Casimir bounds for Cr₈Fe₇ as a 3×5 grid

Sites 1, 5, 6, 7, 9, 10, 11, 15 are Cr³⁺ (s = 3/2); sites 2, 3, 4, 8, 12, 13, 14 are Fe³⁺ (s = 5/2). H = Σ J Sᵢ·Sⱼ over 22 bonds (model values, cm⁻¹):
J = 50 on 2–3, 3–4, 3–8, 8–13, 12–13, 13–14
J = 20 on 1–2, 2–7, 4–5, 4–9, 7–8, 7–12, 8–9, 9–14, 11–12, 14–15
J = 8 on 1–6, 5–10, 6–7, 6–11, 9–10, 10–15
Bound E₀, the lowest of its 1.8×10¹⁰ energies, by splitting H into solvable pieces.

Bounds, including those in the coupled state's steps, are rounded outwards (lower ones down, upper ones up). Gaps, the slack and its shares come from the printed numbers.

If H is a sum of pieces, E₀ is at least the sum of their lowest eigenvalues. S(A) sums the spins on the sites A, so S(A)² = Σ s(s+1) + 2Σ Sᵢ·Sⱼ. Two such spins of sizes a and b, coupled to c (written a ⊗ b → c), have S(A)·S(B) = [c(c+1) − a(a+1) − b(b+1)]/2. Images are under the 4 symmetries generated by (1 5)(2 4)(6 10)(7 9)(11 15)(12 14) and (1 11)(2 12)(3 13)(4 14)(5 15).

Minimizing each bond, E₀ ≥ −10×20×(3/2)×(5/2 + 1) − 6×8×(3/2)×(3/2 + 1) − 6×50×(5/2)×(5/2 + 1) = −3855. That would need S₈·S(3,7,9,13) = −2×8.75 − 2×5.25 = −28, below its minimum −22.5.

A star is a site with some of its neighbours. A linear program shares the couplings among stars:
  8 S₇·S(2,6,8,12) ≥ −8×(3/2)×(9 + 1) = −120; likewise S₉·S(4,8,10,14)
  12 S₈·S(3,7,9,13) ≥ −12×(5/2)×(8 + 1) = −270
  12 S₂·S(1,3,7) ≥ −12×(5/2)×(11/2 + 1) = −195; likewise S₄·S(3,5,9), S₁₂·S(7,11,13) and S₁₄·S(9,13,15)
  38 S₃·S(2,4,8) ≥ −38×(5/2)×(15/2 + 1) = −807.5; likewise S₁₃·S(8,12,14)
  8 S₁·S(2,6) ≥ −8×(3/2)×(4 + 1) = −60; likewise S₅·S(4,10), S₁₁·S(6,12) and S₁₅·S(10,14)
Pairs in several pieces get their full J: 12 + 8 = 20 on 1–2, 2–7, 7–8; 38 + 12 = 50 on 2–3, 3–8 (and pairs equivalent by symmetry). So E₀ ≥ −2×120 − 270 − 4×195 − 2×807.5 − 4×60 = −3145. Bicliques such as S(1,7)·S(2,6) gain nothing.

Any state's mean energy bounds E₀ from above. A collinear state with 2, 4, 6, 8, 10, 12, 14 down satisfies every bond and gives −6×312.5 − 10×75 − 6×18 = −2733. In a coupled state Sᵢ acts as gᵢS(A) (projection theorem), with g = 1 at first. Joining A to B adds the energy K times the product S(A)·S(B), where K = Σ J gᵢgⱼ over the bonds between them:
  Align S(1,5,9,11,15) to 15/2: g = 1/5.
  Align S(2,4,8) to 15/2: g = 1/3.
  Align S(12,14) to 5: g = 1/2.
  S(2,4,8) with S₃, 15/2 ⊗ 5/2 → 5: product (30 − 63.75 − 8.75)/2 = −21.25, K = 3×50×(1/3) = 50, energy −1062.5; g scales by (63.75 − 21.25)/30 = 17/12 and −5/12.
  S(2,3,4,8) with S(12,14), 5 ⊗ 5 → 10: product (110 − 30 − 30)/2 = 25, K = 0, energy 0; g scales by 1/2 and 1/2.
  S(2,3,4,8,12,14) with S₁₃, 10 ⊗ 5/2 → 15/2: product (63.75 − 110 − 8.75)/2 = −27.5, K = 50×(17/72) + 2×50×(1/4) = 1325/36, energy −72875/72; g scales by (110 − 27.5)/63.75 = 22/17 and −5/17.
  S(2,3,4,8,12,13,14) with S₆, 15/2 ⊗ 3/2 → 9: product (90 − 63.75 − 3.75)/2 = 11.25, K = 0, energy 0; g scales by (63.75 + 11.25)/90 = 5/6 and 1/6.
  S(2,3,4,6,8,12,13,14) with S₇, 9 ⊗ 3/2 → 15/2: product (63.75 − 90 − 3.75)/2 = −15, K = 2×20×(55/216) + 8×(1/6) + 20×(55/204) = 7762/459, energy < −253.66; g scales by (90 − 15)/63.75 = 20/17 and −3/17.
  S(2,3,4,6,7,8,12,13,14) with S₁₀, 15/2 ⊗ 3/2 → 9: product (90 − 63.75 − 3.75)/2 = 11.25, K = 0, energy 0; g scales by (63.75 + 11.25)/90 = 5/6 and 1/6.
  S(1,5,9,11,15) with S(2,3,4,6,7,8,10,12,13,14), 15/2 ⊗ 9 → 3/2: product (3.75 − 63.75 − 90)/2 = −75, K = 4×20×(1/5)×(1375/5508) + 2×8×(25/153)×(1/5) + 3×8×(1/6)×(1/5) + 3×20×(1/5)×(1375/5202) > 8.4889, energy < −636.66.
So E₀ ≤ −1062.5 − 72875/72 − 253.66 − 636.66 < −2964.9, with S = 3/2.

method | certified E₀ | relative gap to −3047.0
22 bonds | ≥ −3855.0 | 27%
+ 69 stars | ≥ −3145.0 | 3.2%
+ 8 bicliques | ≥ −3145.0 | 3.2%
+ mixtures of S(A)², S(B)², S(A)·S(B) on pairs, ≤ 6 connected sites, stars or bicliques (0.8 s) | ≥ −3145.0 | 3.2%
SDP, ⟨O†O⟩ ≥ 0 for O linear in the spins (34 moments, <0.1 s) | ≥ −3950.7 | 30%
SDP, O quadratic (1509 moments, 5 s) | ≥ −3052.4 | 0.18%
collinear | ≤ −2733.0 | 10%
coupled | ≤ −2964.9 | 2.7%
matrix-product state (80 multiplets kept, S = 3/2, 8 s) | ≤ −3047.0 | 0

Uncertified ⟨Sᵢ·Sⱼ⟩, averaged over images, in the matrix-product state (coupled state in brackets): −4.38 (−3.85) on 1–2, −2.62 (−2.48) on 1–6, −7.05 (−6.98) on 2–3, −4.09 (−3.89) on 2–7, −6.79 (−6.79) on 3–8, −2.31 (−2.50) on 6–7, −4.00 (−3.78) on 7–8. The last split's slack, −3047 + 3145 = 98, divides among its pieces by how far their means in that state (from unrounded correlations) exceed their minima:
piece | mean | minimum | share with images
12 S₂·S(1,3,7) | −186.2 | −195 | 36%
38 S₃·S(2,4,8) | −793.9 | −807.5 | 28%
8 S₁·S(2,6) | −56.0 | −60 | 16%
12 S₈·S(3,7,9,13) | −259 | −270 | 11%
8 S₇·S(2,6,8,12) | −115.9 | −120 | 8%
Rounding makes the shares total 99%.